Bosons with three-body repulsion on the simple cubic lattice at filling 1

Each site of the infinite simple cubic lattice holds any number of bosons, n = b†b. A site has 6 neighbours.
H = −Σ_⟨ij⟩ K_ij + Σ u_i, with K_ij = b_i†b_j + h.c. and u = −8n(n − 1) + (40/3)n(n − 1)(n − 2).
Bound e, the lowest energy per site at mean density ⟨n⟩ = 1.

Bounds and percentage ranges are rounded outwards (lower ends down, upper ends up), and the tail's coefficients down. Gaps and other percentages come from the printed numbers.

Anderson's bound writes H as a sum of overlapping cluster Hamiltonians h, each at least its lowest level. A chemical potential handles the density: replacing u by v = u + 8n shifts e by 8. Each h conserves N = Σ n, so small N can be diagonalized (levels at or near the minimum are rounded down, to certified floors). For the tail of large N, h is bounded by a sum of one-site floors, since ±K_ij ≤ n_i + n_j.
A bond has h = −K₁₂ + (1/6)(v₁ + v₂). On |1, 1⟩, |2, 0⟩ (symmetrized) it is [8/3, −2; −2, 0]. For N = 0…4 the lowest levels are 0, 0.333, −1.0704, −0.958, −1.034. For whole n the floor is (20/9)n³ − 8n² + (55/9)n ≥ 8n − 18 on each end, so h ≥ 8N − 36, which is at least 4 from N = 5 on. So e ≥ −8 + 3 × (−1.0704) ≥ −11.212.

For the star of bonds around a site, let h be 0.53u + 5.05n at the centre, plus the mean of 0.47u + 4.78n − 3K over its 6 neighbours. For N = 0…9 the lowest levels are 0, 0.469, 0.101, 0.199, 0.014, −0.001, −0.0861, −0.077, −0.081, −0.003, and none is below 0.083 from there to N = 16. For whole n the floor is (106/15)n³ − 25.44n² + 20.423n ≥ 5n − 14.381 on the centre and (47/45)n³ − 3.76n² + 3.0122n ≥ 5n − 11.6034 on each of 6 tips, so h ≥ 5N − 84.0014, which is at least 0.9986 from N = 17 on. The stars add up to H with u replaced by u + 9.83n, so e ≥ −9.83 − 0.0861 ≥ −9.917.

Trial states bound e from above. The best Gutzwiller product of one-site states that was found has probabilities P(0), P(1), … ≈ 0.366, 0.274, 0.353, 0.007, <0.001, … with |⟨b⟩| = 0.84. From its unrounded amplitudes, on-site energy −5.442 and hopping −4.235 give e ≤ −9.677. Products of clusters of 2 sites, holding 1/6 of the bonds, give −9.688. Those of 4 sites, holding 1/3 of the bonds, give −9.700.

In the table, a cluster's bonds first have equal weights within a class, each with its share of its ends. Then each u, n and bond gets its own weight. The chemical potential is optimized for every entry. Sectors up to the listed N are certified one by one, on symmetric states, which hold the lowest level by Perron–Frobenius. Gaps from the reweighted bounds to −9.700 are relative to T = 4.25, the size of the hopping energy in the cluster product.
clusters | sites | N ≤ | states in the largest sector | e ≥ (equal) | e ≥ (reweighted) | gap | seconds
bonds | 2 | 24 | 13 | −11.212 | −11.212 | 36% | 0.1
4-rings | 4 | 10 | 47 | −10.238 | −10.238 | 13% | 0.07
two 4-rings on one bond | 6, 6 | 15 | 3936 | −10.039 | −10.015 | 7.4% | 4
stars | 7 | 17 | 797 | −9.920 | −9.913 | 5.0% | 0.9

Once averaged over the lattice's symmetries, a state has the same ⟨n⟩, ⟨u⟩ and ⟨K⟩ throughout each class, and reweighting exploits that. The optimum of the equally weighted stars has these uncertified averages:
part | averages | its best share of the class's u or K
α: 1 site of degree 6 | ⟨n⟩ = 0.94, ⟨u⟩ = −5.04 | 0.53
β: 6 sites of degree 1 | ⟨n⟩ = 1.06, ⟨u⟩ = −6.20 | 0.47
6 bonds α–β | ⟨K⟩ = 1.43 | 1.00
After reweighting, ⟨u⟩ = −5.58 on sites and ⟨K⟩ = 1.44 on bonds. Leaving the weights of n or of u unoptimized gives −9.914 or −9.915. With all weights free, also making equivalent sites agree on every P(n) up to n = 4 adds nothing visible. At the reweighted optimum (−9.913) the 7-site cluster has N = 6 and 8 with weights 0.50 and 0.50, and P(n) ≈ 0.372, 0.261, 0.361, 0.006, <0.001, … on a site of degree 6, against 0.366, 0.274, 0.354, 0.006, <0.001, … in the cluster product. Thus −9.913 ≤ e ≤ −9.700, and the Gutzwiller bound is too high by 0.54% to 5.6% of T.

With the hopping scaled by s, using reweighted stars:
s | e ≥ | Gutzwiller e ≤ | its largest |⟨b⟩|
1/4 | −8.055 | −7.999 | 0
1/2 | −8.303 | −8.054 | 0.48
3/4 | −8.936 | −8.704 | 0.76
5/4 | −11.074 | −10.791 | 0.88
3/2 | −12.321 | −11.985 | 0.90
2 | −14.942 | −14.507 | 0.93
As e is concave in s, the true hopping energy at s = 1 is at least (−14.942 + 9.7)/1 = −5.242 and at most (−9.7 + 8.936)/0.25 = −3.056.